Consistent marginals for the frustrated Ising chain in a tilted field

Each site n ∈ ℤ has a spin ½, with Pauli matrices Xₙ, Yₙ, Zₙ, and

H = Σₙ [XₙXₙ₊₁ + XₙXₙ₊₂ − Zₙ − 1.5 Xₙ].

Bound the ground-state energy per site, e, by requiring a cluster's density matrix to look translation invariant.

Gaps and percentages come from the printed, rounded numbers, unless stated otherwise.

On sites 1…4, sharing each term equally among its copies gives

K = (1/3) (X₁X₂ + X₂X₃ + X₃X₄) + (1/2) (X₁X₃ + X₂X₄) − (1/4) (Z₁ + Z₂ + Z₃ + Z₄) − (3/8) (X₁ + X₂ + X₃ + X₄),

whose translates add up to H. The lowest of the 16 levels of K is −1.7113. So e ≥ −1.712 (bounds are verified and rounded outwards). Averaged over translations, the true state has the same reduced density matrix (marginal) on sites 1, 2, 3 and on 2, 3, 4, and minimizing ⟨K⟩ under that condition raises the bound to −1.572. To see what matters, each row below requires one more operator to have the same mean on all its copies in the cluster. Each was picked for its gain and simplicity, from up to 13 tried at that step.

operator | copies' means in the previous optimal density matrix | e ≥ | part of the full gain so far | lost if only this row is dropped (from unrounded values)
ZₙXₙ₊₁ | −0.07, −0.41, 0.63 | −1.662 | 36% | 10%
XₙXₙ₊₁ | −0.52, 0.32, −0.41 | −1.625 | 62% | 27%
YₙYₙ₊₁ | 0.19, 0.36, 0.19 | −1.602 | 79% | 26%
ZₙZₙ₊₁Xₙ₊₂ | 0.32, 0.22 | −1.594 | 84% | 2%
Zₙ | 0.79, 0.68, 0.72, 0.77 | −1.581 | 94% | 13%
XₙZₙ₊₁ | 0.23, 0.13, 0.14 | −1.576 | 97% | 3%

The multipliers of these conditions add terms that cancel between translates. Rounded, they give the certificate

K′ = 0.215 X₁X₂ + 0.555 X₂X₃ + 0.23 X₃X₄ + 0.5 X₁X₃ + 0.5 X₂X₄ − 0.07 Z₁ − 0.455 Z₂ − 0.415 Z₃ − 0.06 Z₄ − 0.375 X₁ − 0.375 X₂ − 0.375 X₃ − 0.375 X₄ − 0.065 Z₁X₂ − 0.14 Z₂X₃ + 0.205 Z₃X₄ − 0.14 Y₁Y₂ + 0.26 Y₂Y₃ − 0.12 Y₃Y₄ + 0.075 Z₁Z₂X₃ − 0.075 Z₂Z₃X₄ + 0.1 X₁Z₂ − 0.035 X₂Z₃ − 0.065 X₃Z₄.

The lowest of the 16 levels of K′ is −1.5770. So e ≥ −1.577. The last row's −1.576 uses the multipliers before rounding, and the full −1.572 uses all the conditions, in separate certificates.

Matrix-product states of bond dimension χ give e ≤ −1.457 (χ = 2), −1.510 (χ = 4) and −1.511 (χ = 8 to 32). The best product state found has −1.4353, so the correlation energy is about 0.0757. The table's three lower bounds impose no condition, equal means for the terms of H, and equal marginals. The gap from the third to −1.511 is given relative to the correlation energy.

cluster | states | no condition | terms of H | marginals | gap | time
1, 2, 3 | 8 | −1.818 | −1.656 | −1.649 | 182% | 0.4 s
1…4 | 16 | −1.712 | −1.631 | −1.572 | 81% | 0.03 s
1…5 | 32 | −1.719 | −1.574 | −1.555 | 58% | 0.04 s
1…6 | 64 | −1.650 | −1.555 | −1.535 | 32% | 0.2 s
1…7 | 128 | −1.604 | −1.539 | −1.535 | 32% | 3 s

Hence −1.535 ≤ e ≤ −1.511. The lower bound comes from the marginals on sites 1…7, by a separate certificate that is not printed. On sites 1…7, operators outside H close 14% of the gap left at −1.539.

uncertified mean | optimum on 4 spins | on 7 | trial state
XₙXₙ₊₁ | −0.081 | −0.114 | −0.135
XₙXₙ₊₂ | −0.430 | −0.365 | −0.300
Zₙ | 0.756 | 0.726 | 0.728
Xₙ | 0.203 | 0.220 | 0.233
ZₙXₙ₊₁ | 0.151 | 0.158 | 0.177
YₙYₙ₊₁ | 0.178 | 0.180 | 0.187
ZₙZₙ₊₁Xₙ₊₂ | 0.277 | 0.252 | 0.246
XₙZₙ₊₁ | 0.151 | 0.158 | 0.177

The optimum has entropy 0.52 bits on sites 1…4 but 0.84 on 1, 2, 3, a drop that no translation-invariant state can have. On 1…7 the drop is 0.53 bits.

With coefficient g on O = Xₙ, equal marginals within sites 1…6 and freshly optimized trial states with χ ≤ 16 give:

g | e ≥ | e ≤ | product state | gap | ⟨O⟩ at the optimum | in the trial state
−0.375 | −1.380 | −1.348 | −1.256 | 35% | 0.055 | 0.057
−0.75 | −1.411 | −1.380 | −1.287 | 33% | 0.110 | 0.115
−1.5 | −1.535 | −1.511 | −1.4353 | 32% | 0.222 | 0.233
−2.25 | −1.745 | −1.728 | −1.661 | 25% | 0.337 | 0.347
−3 | −2.0429 | −2.0340 | −1.9402 | 9.5% | 0.462 | 0.472